Certifying the spin gap of an acyclic C₉H₁₁ radical in the Hubbard model

The molecule is C₉H₁₁, with the SMILES [CH2]C=C(C=C)C=CC=C. Its nine carbons, numbered in that order, have one π orbital each, and the eight bonds are 1–2–3–4–5, 6–7–8–9 and 3–6. The Hamiltonian is H = −t Σ hᵢⱼ + U Σ nᵢ↑nᵢ↓, where hᵢⱼ = Σσ (c†ᵢσ cⱼσ + h.c.) hops along a bond. Here t = 1 and U = 4, so energies are in units of t.

For nine π electrons in this finite lattice model, E(S) is the lowest energy with total spin S. Which spin lies lowest, and by how much?

Bounds are rounded outwards (lower ones down, upper ones up). Gaps and percentages come from the rounded numbers.

The Hückel levels are ±2.0421, ±1.5202, ±1, ±0.7203 and 0, so nine free electrons leave an open shell, with one in the orbital at 0. That level is spanned by |1⟩ − |3⟩ + |5⟩ + |7⟩ − |9⟩. Atoms 1, 3, 5, 7 and 9 form one sublattice, against four in the other, so Lieb's theorem gives S = 1/2, but not the size of the gap. The table has the first four of the five possible spins.

S | multiplets | free electrons | E(S) ≤ (numerical eigenvector)
1/2 | 8,820 | −10.57 | −4.730
3/2 | 5,760 | −9.12 | −4.054
5/2 | 1,215 | −7.12 | −3.204
7/2 | 80 | −4.08 | −1.844

The trial states suggest Δ = E(3/2) − E(1/2) ≈ 0.676, but a positive lower bound on Δ needs a lower bound on E(3/2) above −4.730. We minimize ⟨H⟩ over moments for which ⟨A†B⟩ is a positive semidefinite matrix, and verify the dual solution in interval arithmetic. The sector enters as ⟨A†Z⟩ = 0 for Z = Σnᵢ − 9 and the total Sᶻ − S and S⁺, which annihilate a multiplet's top state. Moments are averaged over particle–hole conjugation and the symmetry (1↔5, 2↔4). Rung 0 draws A and B from 1, cᵢσ, nᵢ, nᵢ↑nᵢ↓, cᵢ↑cᵢ↓ and the spins Sᵢ, and each later rung adds a family, all together with adjoints, spin-rotated images and i ↔ j.

rung | added | moments | seconds | E(1/2) ≥ | E(3/2) ≥ | Δ ≥ | Δ ≤
0 | – | 204 and 204 | 0.1 | −10.566 | −9.125 | −4.395 | 6.512
1 | nᵢ↓cᵢ↑ on the 9 atoms | 274 and 274 | 0.2 | −5.345 | −4.690 | 0.040 | 1.291
2 | Sᶻᵢcⱼ↑ + S⁻ᵢcⱼ↓ on the 8 bonds | 486 and 486 | 0.5 | −4.968 | −4.295 | 0.435 | 0.914
3 | Sᶻᵢcₖ↑ + S⁻ᵢcₖ↓ on the 8 pairs i, k two bonds apart | 805 and 805 | 1.6 | −4.870 | −4.240 | 0.490 | 0.816
4 | nᵢcⱼ↑ on the 8 bonds | 1191 and 1191 | 4.5 | −4.856 | −4.204 | 0.526 | 0.802
5 | c†ⱼ↓cᵢ↑cᵢ↓ on the 8 bonds | 1669 and 1669 | 9.2 | −4.818 | −4.166 | 0.564 | 0.764
6 | c†c and cc on all 36 pairs (the D, Q and G conditions) | 2690 and 2690 | 30 | −4.808 | −4.143 | 0.587 | 0.754

Rung 1 is the first to prove Δ > 0, and the last bracket is 25% as wide as the expected gap. For the other spins, rung 1 without the condition on S⁺ gives E(S) ≥ −3.655 for all S ≥ 5/2. So the ground state is a doublet, and these bounds put every other spin at least 0.587 higher. The differences of each rung's two lower bounds, 0.655, 0.673, 0.630, 0.652, 0.652 and 0.665 from rung 1 on, are only estimates. At rung 5, a rotation-invariant mixture with only ⟨S²⟩ ≥ 15/4 has 797 moments and gives E(3/2) ≥ −4.812, a loss of 0.646. Keeping Sᶻ = 3/2 but dropping the condition on S⁺ gives −4.166, with no loss at these digits.

Some uncertified moments at rung 6, beside the symmetry-averaged trial states', are:

moment | S = 1/2, optimum | S = 1/2, trial | S = 3/2, optimum | S = 3/2, trial
⟨Sᶻ₁⟩ | 0.153 | 0.168 | 0.255 | 0.251
⟨Sᶻ₂⟩ | −0.068 | −0.087 | 0.042 | 0.005
⟨Sᶻ₃⟩ | 0.149 | 0.184 | 0.100 | 0.110
⟨Sᶻ₆⟩ | −0.074 | −0.106 | 0.251 | 0.297
⟨Sᶻ₇⟩ | 0.151 | 0.179 | 0.125 | 0.121
⟨Sᶻ₈⟩ | −0.060 | −0.082 | 0.069 | 0.068
⟨Sᶻ₉⟩ | 0.165 | 0.163 | 0.361 | 0.394
⟨h₁₂⟩ | 1.229 | 1.249 | 0.938 | 0.990
⟨h₂₃⟩ | 0.784 | 0.760 | 0.882 | 0.896
⟨h₃₆⟩ | 0.924 | 0.892 | 0.723 | 0.631
⟨h₆₇⟩ | 1.063 | 1.068 | 0.747 | 0.673
⟨h₇₈⟩ | 0.843 | 0.799 | 1.080 | 1.128
⟨h₈₉⟩ | 1.182 | 1.234 | 0.718 | 0.665
electrons per orbital at −1.0000 | 1.696 | 1.694 | 1.553 | 1.589
electrons per orbital at −0.7203 | 1.614 | 1.618 | 1.194 | 1.156
electrons per orbital at 0.0000 | 1.000 | 1.000 | 1.000 | 1.000
electrons per orbital at 0.7203 | 0.386 | 0.382 | 0.806 | 0.844
electrons per orbital at 1.0000 | 0.304 | 0.306 | 0.447 | 0.411

For other values of U the first rungs give these lower bounds on Δ.

U | E(1/2) ≤ | E(3/2) ≤ | difference | rung 1 | rung 2 | rung 3 | rung 4 | rung 5
1 | −8.556 | −7.367 | 1.189 | 1.005 | 1.118 | 1.131 | 1.157 | 1.169
2 | −6.935 | −5.955 | 0.980 | 0.564 | 0.821 | 0.846 | 0.888 | 0.918
8 | −2.705 | −2.317 | 0.388 | −0.169 | 0.168 | 0.257 | 0.272 | 0.293
16 | −1.410 | −1.208 | 0.202 | −0.129 | 0.065 | 0.140 | 0.143 | 0.148